Bounds on ground-state correlations in the site-dependent Hubbard model on the sawtooth chain at n = 1

Spin-½ electrons move on an infinite one-dimensional lattice with sites A and B in each cell. Each cell's bonds, with the far end's cell offset in brackets, are of two types:
  α (base): A–A(1), with t = 1
  β (teeth): A–B, B–A(1), with t = 0.7
Coordination numbers are 4 for A, and 2 for B.

  H = −Σ_bonds t T_ij + Σ_sites U d_i,

with T_ij = Σ_σ (c†_iσ c_jσ + h.c.), n_i = n_i↑ + n_i↓ and d_i = n_i↑ n_i↓. Here U = −4 on A; U = 4 on B. There is n = 1 electron per site, and e is the ground-state energy per site. What can be proved about ⟨d(A0)⟩ and ⟨n(B0)⟩ and about other local means, in any ground state averaged over the translations and point symmetries of H? Sites are named by position, so B1 is site B of cell 1.

Bounds and proved ranges are rounded outwards (lower ends down, upper ends up). Percentages and ratios come from the printed numbers.

Averaging also over spin rotations changes none of the means bounded here. The state's expectation values (moments) have the given density, and obey four more kinds of constraint. Minimizing and maximizing a mean over all symmetric moments that do so is a semidefinite program, whose dual certifies the range.

Positivity: ⟨O†O⟩ ≥ 0 for every O on one bond, and for all linear combinations of the following. Operators are taken from windows: those of radius 0 to 3, counted in bonds, around the site B0 hold 1, 3, 7 and 11 sites. The largest supplies c_i; b_i. That of radius 1 supplies S_i; {n_i, n_i²}; c_i c_i; c†_i c_j; c_i c_j; ñ_i c_j; S_i c_j; c†_i c_j c_j; S_i S_j; c†_i c_j c_k; S_i b_j; ñ_i ñ_j c_k. Here a pair i, j is a bond; a triple i, j, k is any three connected sites; ñ_i = n_i − 1; b_iσ = (2n_i,−σ − 1)c_iσ; S is the spin. Adjoints and all spin components are included. Positivity is also imposed for all O on the sites A0 B0 A1, A0 A1 A2, A0 A1 B1 and B0 A1 B1. These involve 472 moments and give e ≥ −2.20030.

Energy: a ground state lies below every trial state. Uncorrelated sites, filled at random so as to minimize just the on-site terms, have energy −2. A Hartree–Fock state with no appreciable local spins and about equal densities on equivalent sites gives e ≤ −2.19669. A matrix-product state of bond dimension 16 gives e ≤ −2.19894. So the moments' energy is held below −2.19894.

Stationarity: ⟨[H, O]⟩ = 0 for every number-conserving O. A search among O of low degree gave 28 independent equations with no new moments, raising the bound to −2.20014. Of four simple examples, the three most violated without stationarity follow. We write P_ij = c†_i↑ c†_i↓ c_j↓ c_j↑ + h.c., X_ij = Σ_σ (c†_iσ c_jσ + h.c.) n_i,−σ, Y_ij = Σ_σ (c†_iσ c_jσ + h.c.)(n_i,−σ − n_j,−σ)², S_ij = ½ c†_i σ c_j + h.c. (σ being the Pauli matrices) and R_kij = c†_k↑ c†_k↓ (c_i↓ c_j↑ + c_j↓ c_i↑) + h.c.
O = Σ_σ n_i,−σ c†_iσ c_jσ − h.c., with i = A1, j = B1, gives after merging equivalent terms
  2.8⟨d(A1)⟩ − 0.7⟨n(A1) n(B1)⟩ + 2.8⟨S(A1)·S(B1)⟩ + 1.4⟨P(A1,B1)⟩ − 6⟨X(A1,B1)⟩ − 2⟨X(B1,A1)⟩ + 2⟨Y(A1,B1)⟩ + 0.7⟨X(A1,A2)⟩ − 0.5⟨n(A1) T(B1,A2)⟩ + 2⟨S(A1)·S(B1,A2)⟩ + ⟨R(A1,B1,A2)⟩ − 0.5⟨n(A1) T(A0,B1)⟩ + 2⟨S(A1)·S(A0,B1)⟩ + ⟨R(A1,A0,B1)⟩ − 0.35⟨n(A1) T(B0,B1)⟩ + 1.4⟨S(A1)·S(B0,B1)⟩ + 0.7⟨R(A1,B0,B1)⟩ = 0.
Without stationarity, the moments found at the lowest and highest ⟨d(A0)⟩ make it −0.17 and 0.19.
O = Σ_σ c†_iσ c_jσ − h.c., with i = B1, j = A1, gives after merging equivalent terms
  −1.4⟨n(A1)⟩ + 1.4⟨n(B1)⟩ + ⟨T(A1,B1)⟩ + 4⟨X(A1,B1)⟩ + 4⟨X(B1,A1)⟩ − 0.7⟨T(A1,A2)⟩ + ⟨T(A0,B1)⟩ + 0.7⟨T(B0,B1)⟩ = 0.
From the best trial state's unrounded means these terms are about −2.68, 0.12, 0.55, 2.05, 0.08, 0.02, −0.16 and 0.02, which cancel to two decimals. Without stationarity, the moments found at the lowest and highest ⟨d(A0)⟩ make it 0.18 and −0.19.
O = Σ_σ n_i,−σ c†_iσ c_jσ − h.c., with i = B1, j = A1, gives after merging equivalent terms
  2.8⟨d(B1)⟩ − 0.7⟨n(A1) n(B1)⟩ + 2.8⟨S(A1)·S(B1)⟩ + 1.4⟨P(A1,B1)⟩ + 2⟨X(A1,B1)⟩ + 7⟨X(B1,A1)⟩ − 2⟨Y(A1,B1)⟩ + ⟨X(B1,A0)⟩ + 0.7⟨X(B0,B1)⟩ − 0.35⟨n(B1) T(A1,A2)⟩ + 1.4⟨S(B1)·S(A1,A2)⟩ + 0.7⟨R(B1,A1,A2)⟩ = 0.
From the best trial state's unrounded means these terms are about 0.004, −0.09, −0.08, 0.05, 1.02, 0.14, −1.03, −0.004, 0.001, 0.03, −0.08 and 0.04, which cancel to two decimals.

Stability: the state is a ground state of H − μN for some chemical potential μ, so ⟨O†[H − μN, O]⟩ ≥ 0. This is imposed for linear combinations of one-site operators from the window of radius 1. Since μ is unknown, they have to conserve N. For Hermitian O it is the sum rule ⟨[O, [H, O]]⟩ ≥ 0:
  O = d(A0) gives 1.4⟨X(A0,B0)⟩ + 2⟨X(A0,A1)⟩ ≥ 0;
  O = n(A0) gives 1.4⟨T(A0,B0)⟩ + 2⟨T(A0,A1)⟩ ≥ 0.

The table has the proved ranges as constraints are added, and then as some are weakened again.
constraints | ⟨d(A0)⟩ | ⟨n(B0)⟩ | seconds
single bonds and energy | 0.1498 to 0.9888 | 0.0113 to 1.0661 | <0.1
positivity and energy | 0.8971 to 0.9277 | 0.0761 to 0.1122 | 2
+ stationarity | 0.9086 to 0.9184 | 0.0855 to 0.0995 | 2
+ stability | 0.9086 to 0.9184 | 0.0855 to 0.0995 | 2
no energy ceiling | 0.0000 to 0.9212 | 0.0823 to 1.4844 | 2
no energy ceiling and no stability | 0.0000 to 0.9212 | 0.0823 to 1.9186 | 2
For ⟨d(A0)⟩, stationarity narrows the range by 68%. With no ceiling it is 94 times as wide. For ⟨n(B0)⟩, stationarity narrows the range by 61%. With no ceiling it is 100 times as wide, and there stability cuts 24% of the range.

With all constraints, the proved ranges are these, beside uncertified values.
mean | bonds apart | proved range | best trial state | mean field
⟨n(B0)⟩ | 0 | 0.0855 to 0.0995 | 0.0872 | 0.0813
⟨n(A0)⟩ | 0 | 1.900 to 1.915 | 1.913 | 1.919
⟨d(A0)⟩ | 0 | 0.9086 to 0.9184 | 0.9171 | 0.9204
⟨d(B0)⟩ | 0 | 0.0012 to 0.0020 | 0.0013 | 0.0017
⟨T(A0,A1)⟩ | 1 | −0.032 to −0.005 | −0.028 | −0.031
⟨T(A0,B0)⟩ | 1 | 0.543 to 0.554 | 0.545 | 0.535
⟨S(A0)·S(A1)⟩ | 1 | −0.0027 to 0.0013 | 0.0002 | −0.0001
⟨S(A0)·S(B0)⟩ | 1 | −0.0294 to −0.0268 | −0.0273 | −0.0269
⟨n(A0) n(B0)⟩ | 1 | 0.123 to 0.148 | 0.127 | 0.120
⟨n(A0) n(A1)⟩ | 1 | 3.613 to 3.667 | 3.658 | 3.681
⟨P(A0,B0)⟩ | 1 | 0.0353 to 0.0417 | 0.0382 | 0.0358
⟨P(A0,A1)⟩ | 1 | −0.005 to 0.007 | −0.001 | 0.0001

The sign of the spin correlation is antiferromagnetic for ⟨S(A0)·S(B0)⟩, and left open for ⟨S(A0)·S(A1)⟩. The ranges prove, for instance, ⟨n(A0)⟩ > ⟨n(B0)⟩, ⟨d(A0)⟩ > ⟨d(B0)⟩, ⟨S(A0)·S(A1)⟩ > ⟨S(A0)·S(B0)⟩ and ⟨n(A0) n(A1)⟩ > ⟨n(A0) n(B0)⟩. They exclude the mean-field value of ⟨n(B0)⟩, ⟨n(A0)⟩, ⟨d(A0)⟩, ⟨T(A0,B0)⟩, ⟨n(A0) n(B0)⟩ and ⟨n(A0) n(A1)⟩. The energy itself is known to 0.60% of the 0.19894 gained over the uncorrelated sites: −2.20014 ≤ e ≤ −2.19894.